# Completing a square for each off-diagonal term: the out-of-plane π electrons of metaboric acid with its B–O3 bond stretched to 1.55 Å

Metaboric acid (BHO₂, SMILES OB=O, with its heavy atoms numbered from the left), with its B–O3 bond stretched from 1.20 to 1.55 Å. We keep 4 electrons in 3 localized RHF/def2-SVP orbitals, and freeze the other 18. Filled in the mean field: 1 = p(O1), 2 = p(O3). Empty: 3 = p(B).

H = Σ h_pq E_pq + ½ Σ (pq|rs) (E_pq E_rs − δ_qr E_ps), where E_pq = a†_p↑ a_q↑ + a†_p↓ a_q↓. It is defined by these rounded integrals, in units of 5 millihartree, with h_pq = h_qp and (pq|rs) = (qp|rs) = (rs|pq). Any others are zero.
h11 = −353, h22 = −300, h33 = −233, h12 = −2, h13 = 13, h23 = 10
(11|11) = 143, (11|22) = 41, (11|33) = 77, (22|22) = 133, (22|33) = 73, (33|33) = 92
(13|13) = 12, (23|23) = 15
(11|12) = −2, (11|13) = −25, (11|23) = 9, (22|12) = −2, (22|13) = 7, (22|23) = −27, (33|12) = 2, (33|13) = 5, (33|23) = 5
(12|13) = 2, (12|23) = 2

Proved bounds are rounded outwards, the gaps between them come from the printed numbers, and a number after “at most” is rounded up. Means, estimates and other approximate numbers below are rounded one at a time, so a list of them can miss its exact total in the last digit, and one that shows as zero may just be small. The bounds and gains that are used to compare choices come from unrounded coefficients, so a proof with rounded ones can differ from them. Choices that are combined are tuned again together, so their gains do not simply add.

The aim is to bound the lowest energy E with two up and two down electrons from below, by using the Cauchy–Schwarz inequality to trade every term that moves electrons for terms that only count them.

## A trial state

H is small enough to diagonalize numerically, so we use the ground state and its energy to choose a short trial state, allowing up to nine configurations and 30 determinants in all. For an upper bound, mix these configurations, where |2↑↓⟩ means a†_1↑ a†_1↓ a†_2↑ a†_3↓ acting on the vacuum, and so on:
φ1 = |220⟩
φ2 = |202⟩
φ3 = |022⟩
φ4 = |2↑↓⟩ − |2↓↑⟩
The determinant |220⟩ has the energy −2·353 − 2·300 + 143 + 133 + 4·41 = −866. By the Slater–Condon rules, the lower triangle of ⟨φi|H + 866|φj⟩ is
φ1: 0
φ2: 15, 213
φ3: 12, 0, 287
φ4: −2, 62, −4, 164
Take ψ = 50 φ1 − 4 φ2 − 2 φ3 + 2 φ4. Then ⟨ψ|H + 866|ψ⟩ = −4548 and ⟨ψ|ψ⟩ = 2528, so E ≤ −866 − 4548/2528 ≤ −867.79.

## The terms to pay for

Write a1 = a_1↑ and b1 = a_1↓, x1 = a1†a1 and y1 = b1†b1 for their occupations, x1′ = 1 − x1, and so on. Let D be the part of H that is diagonal in these occupations. The ground state can be taken even or odd under reversing all spins. Then a term and its mirror image have the same mean, so we add their coefficients, and we average over each determinant and its mirror image. Measured from −866, D has the values
|220⟩ 0, |2↑↓⟩ 67, |↑2↓⟩ 103, |↑↓2⟩ 153, |202⟩ 213, |022⟩ 287

The amplitude of a single hop can depend on the other occupations. Wherever the hop can act, we can rewrite it by using x + x′ = 1 and the fixed numbers of electrons: the x′ add up to 1 and the y′ add up to 1. We choose the form whose pieces will be cheapest, which usually means factors that are rarely 1 in ψ:
a2†a1: −4 − 4 y1 − 4 y2 + 4 x3 + 4 y3 becomes −8 y3′
a3†a1: 26 − 50 y1 + 10 x2 + 14 y2 + 10 y3 becomes 60 y1′ − 4 y2′
a3†a2: 20 + 14 x1 + 18 y1 − 54 y2 + 10 y3 becomes −10 y1′ + 62 y2′ − 2 y3′

The rest of H is then Σ t (X + X†), with these terms.

| term | X | t | 2t ⟨X⟩ in ψ |
| --- | --- | --- | --- |
| 1 | a1†b3†b1a2 | 4 | 0.00 |
| 2 | a1†b3†b2a2 | 4 | 0.00 |
| 3 | a1†b3†b1a3 | 12 | 0.00 |
| 4 | a2†b3†b1a1 | 4 | 0.01 |
| 5 | a2†b3†b2a1 | 4 | 0.00 |
| 6 | a2†b3†b2a3 | 15 | 0.05 |
| 7 | a3†b3†b1a1 | 12 | −0.95 |
| 8 | a3†b3†b2a2 | 15 | −2.37 |
| 9 | y3′a2†a1 | −8 | 0.00 |
| 10 | y1′a3†a1 | 60 | 0.00 |
| 11 | y2′a3†a1 | −4 | 0.00 |
| 12 | y1′a3†a2 | −10 | 0.00 |
| 13 | y2′a3†a2 | 62 | −0.39 |
| 14 | y3′a3†a2 | −2 | −0.16 |

## Choosing how to factor each term

If X = ±A†B, and α and β are positive with αβ ≥ t², then
α A†A + β B†B + t (X + X†) = (αA ± tB)†(αA ± tB)/α + (β − t²/α) B†B ≥ 0.
So the term can be traded for −α A†A − β B†B, which is diagonal. In a state where these two have the means p and q, the best ratio is α/β = q/p, and the trade costs 2|t| √(pq). We want the factoring with the smallest pq, among those with at most two fermion operators in each factor. To estimate p and q, use ψ, adding 0.001 to the probability of every determinant, without normalizing again, so that none is free.

Term 6, a2†b3†b2a3:
(b3a2)†(b2a3): ⟨x2y3⟩ ≈ 0.007 and ⟨x3y2⟩ ≈ 0.007, which costs about 0.21
−(b2†a2)†(b3†a3): ⟨x2y2′⟩ ≈ 0.0036 and ⟨x3y3′⟩ ≈ 0.0036, which costs about 0.11
(a3†a2)†(b3†b2): ⟨x2x3′⟩ ≈ 0.9935 and ⟨y2y3′⟩ ≈ 0.9935, which costs about 29.81
(b2†b3)†(a2†a3): ⟨y2′y3⟩ ≈ 0.011 and ⟨x2′x3⟩ ≈ 0.011, which costs about 0.33
−(a3†b3)†(a2†b2): ⟨x3′y3⟩ ≈ 0.0036 and ⟨x2′y2⟩ ≈ 0.0036, which costs about 0.11
(a3†b2†)†(a2†b3†): ⟨x3′y2′⟩ ≈ 0.0026 and ⟨x2′y3′⟩ ≈ 0.0026, which costs about 0.08
Take (a3†b2†)†(a2†b3†).

Term 8, a3†b3†b2a2:
(b3a3)†(b2a2): ⟨x3y3⟩ ≈ 0.011911 and ⟨x2y2⟩ ≈ 0.994506, which costs about 3.27
−(b2†a3)†(b3†a2): ⟨x3y2′⟩ ≈ 0.00833 and ⟨x2y3′⟩ ≈ 0.99092, which costs about 2.73
(a2†a3)†(b3†b2): ⟨x2′x3⟩ ≈ 0.0109 and ⟨y2y3′⟩ ≈ 0.9935, which costs about 3.12
(b2†b3)†(a3†a2): ⟨y2′y3⟩ ≈ 0.0109 and ⟨x2x3′⟩ ≈ 0.9935, which costs about 3.12
−(a2†b3)†(a3†b2): ⟨x2′y3⟩ ≈ 0.00833 and ⟨x3′y2⟩ ≈ 0.99092, which costs about 2.73
(a2†b2†)†(a3†b3†): ⟨x2′y2′⟩ ≈ 0.00733 and ⟨x3′y3′⟩ ≈ 0.98992, which costs about 2.56
Take (a2†b2†)†(a3†b3†).

Term 13, y2′a3†a2:
(b2†a3)†(b2†a2): ⟨x3y2′⟩ ≈ 0.0083 and ⟨x2y2′⟩ ≈ 0.0036, which costs about 0.68
−(a2†b2†)†(a3†b2†): ⟨x2′y2′⟩ ≈ 0.0073 and ⟨x3′y2′⟩ ≈ 0.0026, which costs about 0.54
(y2′)†(a3†a2): ⟨y2′⟩ ≈ 0.01091 and ⟨x2x3′⟩ ≈ 0.99351, which costs about 12.91
(a2†a3)†(y2′): ⟨x2′x3⟩ ≈ 0.0109 and ⟨y2′⟩ ≈ 0.0109, which costs about 1.35
Take −(a2†b2†)†(a3†b2†).

Term 14, y3′a3†a2:
(b3†a3)†(b3†a2): ⟨x3y3′⟩ ≈ 0.0036 and ⟨x2y3′⟩ ≈ 0.9909, which costs about 0.24
−(a2†b3†)†(a3†b3†): ⟨x2′y3′⟩ ≈ 0.0026 and ⟨x3′y3′⟩ ≈ 0.9899, which costs about 0.20
(y3′)†(a3†a2): ⟨y3′⟩ ≈ 0.9935 and ⟨x2x3′⟩ ≈ 0.9935, which costs about 3.97
(a2†a3)†(y3′): ⟨x2′x3⟩ ≈ 0.011 and ⟨y3′⟩ ≈ 0.994, which costs about 0.42
Take −(a2†b3†)†(a3†b3†).

## Balancing the squares

Factor the other terms by the same rule. The bound will be the lowest value of what is left of D, so no determinant may be lowered too far. Each proof is tuned with a small margin for rounding and a slight preference for small α and β, which can lower its bound a little. With the ratios that suit ψ, |2↑↓⟩ would be left at about −26.8. Shifting the ratios numerically, to make the lowest value as high as possible, gives these.

| term | t | X | α A†A | β B†B | slack in ψ |
| --- | --- | --- | --- | --- | --- |
| 1 | 4 | (a2†b1†)†(a1†b3†) | 8.4 x2′y1′ | 1.91 x1′y3′ | 0.00 |
| 2 | 4 | (a2†b2†)†(a1†b3†) | 0.95 x2′y2′ | 17 x1′y3′ | 0.01 |
| 3 | 12 | (a3†b1†)†(a1†b3†) | 12 x3′y1′ | 12 x1′y3′ | 0.00 |
| 4 | 4 | (a1†b1†)†(a2†b3†) | 6.42 x1′y1′ | 2.5 x2′y3′ | 0.03 |
| 5 | 4 | (a1†b2†)†(a2†b3†) | 29 x1′y2′ | 0.56 x2′y3′ | 0.00 |
| 6 | 15 | (a3†b2†)†(a2†b3†) | 15 x3′y2′ | 15 x2′y3′ | 0.09 |
| 7 | 12 | (a1†b1†)†(a3†b3†) | 254 x1′y1′ | 0.57 x3′y3′ | 0.02 |
| 8 | 15 | (a2†b2†)†(a3†b3†) | 162 x2′y2′ | 1.39 x3′y3′ | 0.03 |
| 9 | −8 | −(a1†b3†)†(a2†b3†) | 28.4 x1′y3′ | 2.26 x2′y3′ | 0.00 |
| 10 | 60 | −(a1†b1†)†(a3†b1†) | 27.07 x1′y1′ | 133 x3′y1′ | 0.04 |
| 11 | −4 | −(a1†b2†)†(a3†b2†) | 29 x1′y2′ | 0.56 x3′y2′ | 0.00 |
| 12 | −10 | −(a2†b1†)†(a3†b1†) | 21 x2′y1′ | 4.77 x3′y1′ | 0.00 |
| 13 | 62 | −(a2†b2†)†(a3†b2†) | 50.92 x2′y2′ | 75.5 x3′y2′ | 0.05 |
| 14 | −2 | −(a2†b3†)†(a3†b3†) | 26 x2′y3′ | 0.16 x3′y3′ | 0.04 |

What is left of D is
|220⟩ −2.12, |2↑↓⟩ −1.69, |↑2↓⟩ −1.54, |↑↓2⟩ 109.3, |202⟩ −0.87, |022⟩ −0.49
Its lowest value gives E ≥ −866 − 2.12 = −868.12. That is at most 0.33 below the upper bound. The slacks in the table account for 0.31, and determinants that are left above the lowest for 0.01. Rounding accounts for the remaining 0.01.

## Looking for better squares

No ratios can do much better with these squares, because they can't rule out a mixture of determinants with about these probabilities, each including its mirror image, in which the terms lower the energy by as much as the squares allow:
|220⟩ 0.978, |2↑↓⟩ 0.011, |↑2↓⟩ 0.00082, |↑↓2⟩ 0.000016, |202⟩ 0.0082, |022⟩ 0.0021
These are rounded, and any under 0.000001 are left out, so they may not add up to exactly 1.

A new square can help only if it rules that mixture out.
- Another factoring can help only if its pq is smaller for the mixture.
- Putting 1 = a†a + aa† between A† and B, for any spin orbital, gives factors with one more fermion operator, which lower fewer determinants.
- A square of two products lets its term lower the energy, whatever its sign in ψ. If the term doesn't really lower the energy, add a third product that cancels the other two on ψ. Its cross terms change other terms' coefficients.

For each term, we scan all the other factorings, and all the ways to insert 1 just once in its present factoring, to find which cost least for the mixture. We also scan the terms' factors for a third product that cancels well. The candidates are the most promising few of each kind, judged by their costs and by the terms' signs in ψ.

With the best unrounded ratios, the squares so far give about −868.08. Here are the candidates that the scan picks, with costs from the unrounded probabilities, and each with the rise from that when all the ratios are balanced again (computed, not proved).
1. Square a3†b2† + a2†b3† − 2 a1†b1† for term 6. That term's full cost for the mixture is 0.16, and it contributes 0.05 in ψ. Rise: 0.00.
2. Factor some of term 10 as (b1†a3)†(b1†a1). Its cost for the mixture goes from 0.11 to 0.11. Rise: 0.00.
3. Square a1†b1† − a3†b1† − a3†b2† for term 10. That term's full cost for the mixture is 0.11, and it contributes 0.00 in ψ. Rise: 0.00.
4. Factor some of term 13 as (b2†a3)†(b2†a2). Its cost for the mixture goes from 0.83 to 0.83. Rise: 0.00.
5. Square a2†b2† − a3†b2† − a2†b3† for term 13. That term's full cost for the mixture is 0.83, and it contributes −0.39 in ψ. Rise: 0.19.
We add them in turn, largest rise first, and keep up to four that each gain more than 0.03 plus 6% of the gap to the upper bound, both alone and on top of those already kept. If together they close less than 15% of that gap, we keep none.
Take candidate 5, for a bound of about −867.89.

We scan again, and try five candidates, but none raises the bound by as much as 0.01 (computed, not proved).

## The improved proof

With |A|² = A†A, subtract
23.9|a2†b2† − a3†b2† − a2†b3†|², which takes 23.9 x2′y2′ + 23.9 x3′y2′ + 23.9 x2′y3′ from D
That leaves t = −8.9 for term 6 and t = 14.2 for term 13.

| term | t | X | α A†A | β B†B | slack in ψ |
| --- | --- | --- | --- | --- | --- |
| 1 | 4 | (a2†b1†)†(a1†b3†) | 7.85 x2′y1′ | 2.04 x1′y3′ | 0.00 |
| 2 | 4 | (a2†b2†)†(a1†b3†) | x2′y2′ | 16 x1′y3′ | 0.01 |
| 3 | 12 | (a3†b1†)†(a1†b3†) | 12 x3′y1′ | 12 x1′y3′ | 0.00 |
| 4 | 4 | (a1†b1†)†(a2†b3†) | 4.31 x1′y1′ | 3.72 x2′y3′ | 0.03 |
| 5 | 4 | (a1†b2†)†(a2†b3†) | 19 x1′y2′ | 0.85 x2′y3′ | 0.00 |
| 6 | −8.9 | (a3†b2†)†(a2†b3†) | 8.9 x3′y2′ | 8.9 x2′y3′ | 0.00 |
| 7 | 12 | (a1†b1†)†(a3†b3†) | 258 x1′y1′ | 0.56 x3′y3′ | 0.01 |
| 8 | 15 | (a2†b2†)†(a3†b3†) | 180 x2′y2′ | 1.25 x3′y3′ | 0.00 |
| 9 | −8 | −(a1†b3†)†(a2†b3†) | 20.2 x1′y3′ | 3.17 x2′y3′ | 0.01 |
| 10 | 60 | −(a1†b1†)†(a3†b1†) | 25.72 x1′y1′ | 140 x3′y1′ | 0.04 |
| 11 | −4 | −(a1†b2†)†(a3†b2†) | 19 x1′y2′ | 0.85 x3′y2′ | 0.00 |
| 12 | −10 | −(a2†b1†)†(a3†b1†) | 19.6 x2′y1′ | 5.11 x3′y1′ | 0.00 |
| 13 | 14.2 | −(a2†b2†)†(a3†b2†) | 8.62 x2′y2′ | 23.4 x3′y2′ | 0.00 |
| 14 | −2 | −(a2†b3†)†(a3†b3†) | 39 x2′y3′ | 0.11 x3′y3′ | 0.01 |

What is left of D is
|220⟩ −1.92, |2↑↓⟩ −1.295, |↑2↓⟩ −0.675, |↑↓2⟩ 120.275, |202⟩ −0.52, |022⟩ −1.03
Its lowest value gives E ≥ −866 − 1.92 = −867.92. That is at most 0.13 below the upper bound. The slacks in the table account for 0.11, the squares of three products for 0.00, and determinants that are left above the lowest for 0.01. Rounding accounts for the remaining 0.01.

## Result

So −867.92 ≤ E ≤ −867.79 is proved for this Hamiltonian. The window is 0.13 wide (about 0.65 millihartree), against the 1.79 by which the upper bound lies below the lowest determinant. Diagonalizing in floating point gives E ≈ −867.82, which isn't part of the proof.

# The same method for 4 electrons in 4 orbitals of formaldonitrone with its N–O bond stretched to 2.35 Å

Formaldonitrone (CH₃NO, SMILES C=[NH+][O-]), with its N–O bond stretched from 1.24 to 2.35 Å. It lies in the xy plane. Bond lengths in Å: C–N 1.29. We keep 4 electrons in 4 localized RHF/def2-SVP orbitals, and freeze the other 20. Filled in the mean field: 1 = sp(N), 2 = πz(C–N). Empty: 3 = p(O), 4 = πz*(C–N). Only the repulsion integrals that round to at least 40 millihartree in size are kept, and the mean field of the others is included in h.

H = Σ h_pq E_pq + ½ Σ (pq|rs) (E_pq E_rs − δ_qr E_ps), where E_pq = a†_p↑ a_q↑ + a†_p↓ a_q↓. It is defined by these rounded integrals, in units of 10 millihartree, with h_pq = h_qp and (pq|rs) = (qp|rs) = (rs|pq). Any others are zero.
h11 = −222, h22 = −190, h33 = −92, h44 = −152, h13 = −22, h24 = 36
(11|11) = 72, (11|22) = 47, (11|33) = 32, (11|44) = 46, (22|22) = 50, (22|33) = 21, (22|44) = 50, (33|33) = 77, (33|44) = 21, (44|44) = 54
(13|13) = 4, (14|14) = 4, (24|24) = 15
(11|13) = 10, (11|24) = −15, (22|13) = 6, (22|24) = −5, (33|13) = −9, (33|24) = −4, (44|13) = 6

The aim is to bound the lowest energy E with two up and two down electrons from below, by using the Cauchy–Schwarz inequality to trade every term that moves electrons for terms that only count them.

## A trial state

H is small enough to diagonalize numerically, so we use the ground state and its energy to choose a short trial state, allowing up to nine configurations and 30 determinants in all. For an upper bound, mix these configurations, where |2200⟩ means a†_1↑ a†_1↓ a†_2↑ a†_2↓ acting on the vacuum, and so on:
φ1 = |2200⟩
φ2 = |2002⟩
φ3 = |0202⟩
φ4 = |0220⟩
The determinant |2200⟩ has the energy −2·222 − 2·190 + 72 + 50 + 4·47 = −514. By the Slater–Condon rules, the lower triangle of ⟨φi|H + 514|φj⟩ is
φ1: 0
φ2: 15, 68
φ3: 4, 0, 104
φ4: 4, 0, 0, 161
Take ψ = 100 φ1 − 21 φ2 − 4 φ3 − 2 φ4. Then ⟨ψ|H + 514|ψ⟩ = −35504 and ⟨ψ|ψ⟩ = 10461, so E ≤ −514 − 35504/10461 ≤ −517.39.

## The terms to pay for

The ground state can be taken even or odd under reversing all spins. Then a term and its mirror image have the same mean, so we add their coefficients, and we average over each determinant and its mirror image. Measured from −514, D has the values
|2200⟩ 0, |2↑0↓⟩ 32, |2↑↓0⟩ 35, |↑20↓⟩ 35, |↑2↓0⟩ 38, |↑↓↑↓⟩ 56, |20↑↓⟩ 67, |2002⟩ 68, |↑↓↓↑⟩ 71, |↑↓02⟩ 72, |↑↑↓↓⟩ 75, |02↑↓⟩ 88, |0202⟩ 104, |↑0↓2⟩ 112, |0↑↓2⟩ 130, |↑↓20⟩ 144, |2020⟩ 155, |0220⟩ 161, |↑02↓⟩ 181, |0↑2↓⟩ 199, |0022⟩ 241

The amplitude of a single hop can depend on the other occupations. Wherever the hop can act, we can rewrite it by using x + x′ = 1 and the fixed numbers of electrons: the x add up to 2 and the y add up to 2. We choose the form whose pieces will be cheapest, which usually means factors that are rarely 1 in ψ:
a3†a1: −44 + 20 y1 + 12 x2 + 12 y2 − 18 y3 + 12 x4 + 12 y4 becomes −8 y1′ − 30 y3
a4†a2: 72 − 30 x1 − 30 y1 − 10 y2 − 8 x3 − 8 y3 becomes 22 x1′ + 22 y1′ + 4 y2′ + 2 y2 + 8 y4

The rest of H is then Σ t (X + X†), with these terms.

| term | X | t | 2t ⟨X⟩ in ψ |
| --- | --- | --- | --- |
| 1 | a1†b3†b1a3 | 4 | 0.00 |
| 2 | a1†b4†b1a4 | 4 | 0.00 |
| 3 | a2†b4†b2a4 | 15 | 0.00 |
| 4 | a3†b3†b1a1 | 4 | −0.15 |
| 5 | a4†b4†b1a1 | 4 | −0.31 |
| 6 | a4†b4†b2a2 | 15 | −6.02 |
| 7 | y1′a3†a1 | −8 | 0.00 |
| 8 | y3a3†a1 | −30 | 0.00 |
| 9 | x1′a4†a2 | 22 | 0.00 |
| 10 | y1′a4†a2 | 22 | 0.00 |
| 11 | y2a4†a2 | 2 | 0.00 |
| 12 | y2′a4†a2 | 4 | 0.00 |
| 13 | y4a4†a2 | 8 | 0.00 |

## Choosing how to factor each term

Term 3, a2†b4†b2a4:
(b4a2)†(b2a4): ⟨x2y4⟩ ≈ 0.0105 and ⟨x4y2⟩ ≈ 0.0105, which costs about 0.32
−(b2†a2)†(b4†a4): ⟨x2y2′⟩ ≈ 0.009 and ⟨x4y4′⟩ ≈ 0.009, which costs about 0.27
(a4†a2)†(b4†b2): ⟨x2x4′⟩ ≈ 0.9683 and ⟨y2y4′⟩ ≈ 0.9683, which costs about 29.05
(b2†b4)†(a2†a4): ⟨y2′y4⟩ ≈ 0.054 and ⟨x2′x4⟩ ≈ 0.054, which costs about 1.62
−(a4†b4)†(a2†b2): ⟨x4′y4⟩ ≈ 0.009 and ⟨x2′y2⟩ ≈ 0.009, which costs about 0.27
(a4†b2†)†(a2†b4†): ⟨x4′y2′⟩ ≈ 0.009 and ⟨x2′y4′⟩ ≈ 0.009, which costs about 0.27
Take −(b2†a2)†(b4†a4).

Term 6, a4†b4†b2a2:
(b4a4)†(b2a2): ⟨x4y4⟩ ≈ 0.0527 and ⟨x2y2⟩ ≈ 0.9668, which costs about 6.77
−(b2†a4)†(b4†a2): ⟨x4y2′⟩ ≈ 0.0512 and ⟨x2y4′⟩ ≈ 0.9653, which costs about 6.67
(a2†a4)†(b4†b2): ⟨x2′x4⟩ ≈ 0.0542 and ⟨y2y4′⟩ ≈ 0.9683, which costs about 6.87
(b2†b4)†(a4†a2): ⟨y2′y4⟩ ≈ 0.0542 and ⟨x2x4′⟩ ≈ 0.9683, which costs about 6.87
−(a2†b4)†(a4†b2): ⟨x2′y4⟩ ≈ 0.0512 and ⟨x4′y2⟩ ≈ 0.9653, which costs about 6.67
(a2†b2†)†(a4†b4†): ⟨x2′y2′⟩ ≈ 0.0512 and ⟨x4′y4′⟩ ≈ 0.9653, which costs about 6.67
Take −(b2†a4)†(b4†a2).

Term 8, y3a3†a1:
(b3a3)†(b3a1): ⟨x3y3⟩ ≈ 0.0094 and ⟨x1y3⟩ ≈ 0.0090, which costs about 0.55
−(a1†b3)†(a3†b3): ⟨x1′y3⟩ ≈ 0.0094 and ⟨x3′y3⟩ ≈ 0.0090, which costs about 0.55
(y3)†(a3†a1): ⟨y3⟩ ≈ 0.0184 and ⟨x1x3′⟩ ≈ 1.0101, which costs about 8.18
(a1†a3)†(y3): ⟨x1′x3⟩ ≈ 0.0124 and ⟨y3⟩ ≈ 0.0184, which costs about 0.91
Take (b3a3)†(b3a1).

Term 10, y1′a4†a2:
(b1†a4)†(b1†a2): ⟨x4y1′⟩ ≈ 0.0105 and ⟨x2y1′⟩ ≈ 0.0109, which costs about 0.47
−(a2†b1†)†(a4†b1†): ⟨x2′y1′⟩ ≈ 0.009 and ⟨x4′y1′⟩ ≈ 0.009, which costs about 0.40
(y1′)†(a4†a2): ⟨y1′⟩ ≈ 0.0199 and ⟨x2x4′⟩ ≈ 0.9683, which costs about 6.11
(a2†a4)†(y1′): ⟨x2′x4⟩ ≈ 0.05416 and ⟨y1′⟩ ≈ 0.01991, which costs about 1.44
Take −(a2†b1†)†(a4†b1†).

## Balancing the squares

Factor the other terms by the same rule. With the ratios that suit ψ, |↑↓↑↓⟩ would be left at about −54.6. Shifting the ratios numerically, to make the lowest value as high as possible, gives these.

| term | t | X | α A†A | β B†B | slack in ψ |
| --- | --- | --- | --- | --- | --- |
| 1 | 4 | (b3a1)†(b1a3) | 4 x1y3 | 4 x3y1 | 0.00 |
| 2 | 4 | −(b1†a1)†(b4†a4) | 4 x1y1′ | 4 x4y4′ | 0.00 |
| 3 | 15 | −(b2†a2)†(b4†a4) | 15 x2y2′ | 15 x4y4′ | 0.00 |
| 4 | 4 | (b3a3)†(b1a1) | 5.83 x3y3 | 2.75 x1y1 | 2.59 |
| 5 | 4 | −(b1†a4)†(b4†a1) | 6.59 x4y1′ | 2.43 x1y4′ | 2.03 |
| 6 | 15 | −(b2†a4)†(b4†a2) | 15 x4y2′ | 15 x2y4′ | 8.95 |
| 7 | −8 | (b1†a3)†(b1†a1) | 8 x3y1′ | 8 x1y1′ | 0.00 |
| 8 | −30 | (b3a3)†(b3a1) | 37.4 x3y3 | 24.07 x1y3 | 0.01 |
| 9 | 22 | −(a1†a2†)†(a1†a4†) | 27.4 x1′x2′ | 17.67 x1′x4′ | 0.01 |
| 10 | 22 | −(a2†b1†)†(a4†b1†) | 22 x2′y1′ | 22 x4′y1′ | 0.01 |
| 11 | 2 | −(a2†b2)†(a4†b2) | 2 x2′y2 | 2 x4′y2 | 1.91 |
| 12 | 4 | (b2†a4)†(b2†a2) | 4 x4y2′ | 4 x2y2′ | 0.17 |
| 13 | 8 | −(a2†b4)†(a4†b4) | 8 x2′y4 | 8 x4′y4 | 0.34 |

What is left of D is
|2200⟩ −22.18, |2↑0↓⟩ 4.035, |2↑↓0⟩ −5.215, |↑20↓⟩ −4, |↑2↓0⟩ −22.085, |↑↓↑↓⟩ −22, |20↑↓⟩ 20, |2002⟩ 38.25, |↑↓↓↑⟩ 0.62, |↑↓02⟩ 27.705, |↑↑↓↓⟩ 4.265, |02↑↓⟩ 38.87, |0202⟩ 97.41, |↑0↓2⟩ 34.97, |0↑↓2⟩ 70.71, |↑↓20⟩ 23.685, |2020⟩ 74.52, |0220⟩ 53.1, |↑02↓⟩ 49.035, |0↑2↓⟩ 75.94, |0022⟩ 106.78
Its lowest value gives E ≥ −514 − 22.18 = −536.18. That is at most 18.79 below the upper bound. The slacks in the table account for 16.02, and determinants that are left above the lowest for 2.76. Rounding accounts for the remaining 0.01.

## Looking for better squares

No ratios can do much better with these squares, because they can't rule out a mixture of determinants with about these probabilities, each including its mirror image, in which the terms lower the energy by as much as the squares allow:
|↑↓↑↓⟩ 1.000
These are rounded, and any under 0.000001 are left out, so they may not add up to exactly 1.

With the best unrounded ratios, the squares so far give about −536.00. Here are the candidates that the scan picks, with costs from the unrounded probabilities, and each with the rise from that when all the ratios are balanced again (computed, not proved).
1. Factor some of term 3 as (b4a2)†(b2a4). Its cost for the mixture goes from 15.00 to 0.00. Rise: 11.90.
2. Insert x2 + x2′ in term 3, for (x2b2†)†(a2†b4†a4). Its cost for the mixture goes from 15.00 to 0.00. Rise: 10.44.
3. Insert x2 + x2′ in term 6, for (a2†b2†a4)†(x2b4†). Its cost for the mixture goes from 15.00 to 0.00. Rise: 13.25.
4. Factor some of term 10 as (b1†a4)†(b1†a2). Its cost for the mixture goes from 22.00 to 0.00. Rise: 14.41.
5. Insert x2 + x2′ in term 10, for −(x2′b1†)†(a4†b1†a2). Its cost for the mixture goes from 22.00 to 0.00. Rise: 11.94.
6. Square b2†a4 + b2†a2 − 0.21 b4†a2 for term 12. That term's full cost for the mixture is 4.00, and it contributes 0.00 in ψ. Rise: 1.59.
Take candidates 3 and 4, for a bound of about −519.08.

What can't be ruled out now is a mixture of determinants with about these probabilities, each including its mirror image, in which the terms lower the energy by as much as the squares allow:
|2200⟩ 0.876, |↑2↓0⟩ 0.037, |2002⟩ 0.0042, |↑↓↓↑⟩ 0.035, |↑0↓2⟩ 0.035, |0220⟩ 0.0031, |↑02↓⟩ 0.00036, |0022⟩ 0.0090
These are rounded, and any under 0.000001 are left out, so they may not add up to exactly 1.

With the best unrounded ratios, the squares so far give about −519.08. Here are the candidates that the scan picks, with costs from the unrounded probabilities, and each with the rise from that when all the ratios are balanced again (computed, not proved).
1. Factor some of term 2 as (b4a1)†(b1a4). Its cost for the mixture goes from 0.25 to 0.17. Rise: 0.01.
2. Insert y3 + y3′ in term 3, for −(b2†b3a2)†(b4†b3a4) + (b2†b3†a2)†(b3†b4†a4). Its cost for the mixture goes from 0.53 to 0.00. Rise: 0.07.
3. Factor some of term 5 as (a1†b1†)†(a4†b4†). Its cost for the mixture goes from 1.61 to 0.84. Rise: 0.47.
4. Insert x2 + x2′ in term 5, for (b1†a4a2)†(b4†a2a1) − (a2†b1†a4)†(a2†b4†a1). Its cost for the mixture goes from 1.61 to 0.22. Rise: 0.68.
5. Insert y2 + y2′ in term 10, for (b1†b2a4)†(b1†b2a2) + (b1†b2†a4)†(b1†b2†a2). Its cost for the mixture goes from 1.37 to 0.87. Rise: 0.03.
6. Square b2†a4 + b2†a2 − 0.21 b4†a2 for term 12. That term's full cost for the mixture is 0.23, and it contributes 0.00 in ψ. Rise: 0.35.
Take candidates 4 and 6, for a bound of about −518.07. The other large rises overlap with these.

We allow only two rounds, so we stop here.

## The improved proof

With |A|² = A†A, subtract
4|b2†a4 + b2†a2 − 0.21 b4†a2|², which takes 4 x4y2′ + 4 x2y2′ + 0.1764 x2y4′ from D
That leaves t = 14.16 for term 6, t = 1.16 for term 11 and t = 0 for term 12.

| term | t | X | α A†A | β B†B | slack in ψ |
| --- | --- | --- | --- | --- | --- |
| 1 | 4 | (b3a1)†(b1a3) | 4 x1y3 | 4 x3y1 | 0.00 |
| 2 | 4 | −(b1†a1)†(b4†a4) | 3.22 x1y1′ | 4.98 x4y4′ | 0.00 |
| 3 | 15 | −(b2†a2)†(b4†a4) | 17.5 x2y2′ | 12.86 x4y4′ | 0.00 |
| 4 | 4 | (b3a3)†(b1a1) | 43 x3y3 | 0.38 x1y1 | 0.24 |
| 5 | 4 | (b1†a4a2)†(b4†a2a1) | 59 x2x4y1′ | 0.28 x1x2y4′ | 0.05 |
| 5 | 4 | −(a2†b1†a4)†(a2†b4†a1) | 3.75 x2′x4y1′ | 4.27 x1x2′y4′ | 0.00 |
| 6 | 14.16 | (a2†b2†a4)†(x2b4†) | 63.4 x2′x4y2′ | 3.17 x2y4′ | 0.02 |
| 7 | −8 | (b1†a3)†(b1†a1) | 12.1 x3y1′ | 5.29 x1y1′ | 0.00 |
| 8 | −30 | (b3a3)†(b3a1) | 45.6 x3y3 | 19.74 x1y3 | 0.02 |
| 9 | 22 | −(a1†a2†)†(a1†a4†) | 27.5 x1′x2′ | 17.6 x1′x4′ | 0.01 |
| 10 | 5 | −(a2†b1†)†(a4†b1†) | 4.79 x2′y1′ | 5.23 x4′y1′ | 0.00 |
| 10 | 17 | (b1†a4)†(b1†a2) | 16.33 x4y1′ | 17.7 x2y1′ | 0.06 |
| 11 | 1.16 | −(a2†b2)†(a4†b2) | 11 x2′y2 | 0.13 x4′y2 | 0.12 |
| 13 | 8 | −(a2†b4)†(a4†b4) | 4.11 x2′y4 | 15.6 x4′y4 | 0.17 |

What is left of D is
|2200⟩ −4.1364, |2↑0↓⟩ −3.485, |2↑↓0⟩ 0.4868, |↑20↓⟩ 0.8218, |↑2↓0⟩ −4.0064, |↑↓↑↓⟩ 1.9218, |20↑↓⟩ −1.86, |2002⟩ −3.89, |↑↓↓↑⟩ −3.465, |↑↓02⟩ 35.005, |↑↑↓↓⟩ −1.31, |02↑↓⟩ −3.2882, |0202⟩ 10.97, |↑0↓2⟩ −3.82, |0↑↓2⟩ 30.945, |↑↓20⟩ −2.7082, |2020⟩ 34.01, |0220⟩ 16.2936, |↑02↓⟩ −3.01, |0↑2↓⟩ 18.88, |0022⟩ 16.42
Its lowest value gives E ≥ −514 − 4.1364 = −518.1364. That is at most 0.75 below the upper bound. The slacks in the table account for 0.69, the squares of three products for 0.00, and determinants that are left above the lowest for 0.04. Rounding accounts for the remaining 0.02.

## Result

So, rounding outwards, −518.14 ≤ E ≤ −517.39 is proved for this Hamiltonian. The window is 0.75 wide (about 7.5 millihartree), against the 3.39 by which the upper bound lies below the lowest determinant. Diagonalizing in floating point gives E ≈ −517.42, which isn't part of the proof.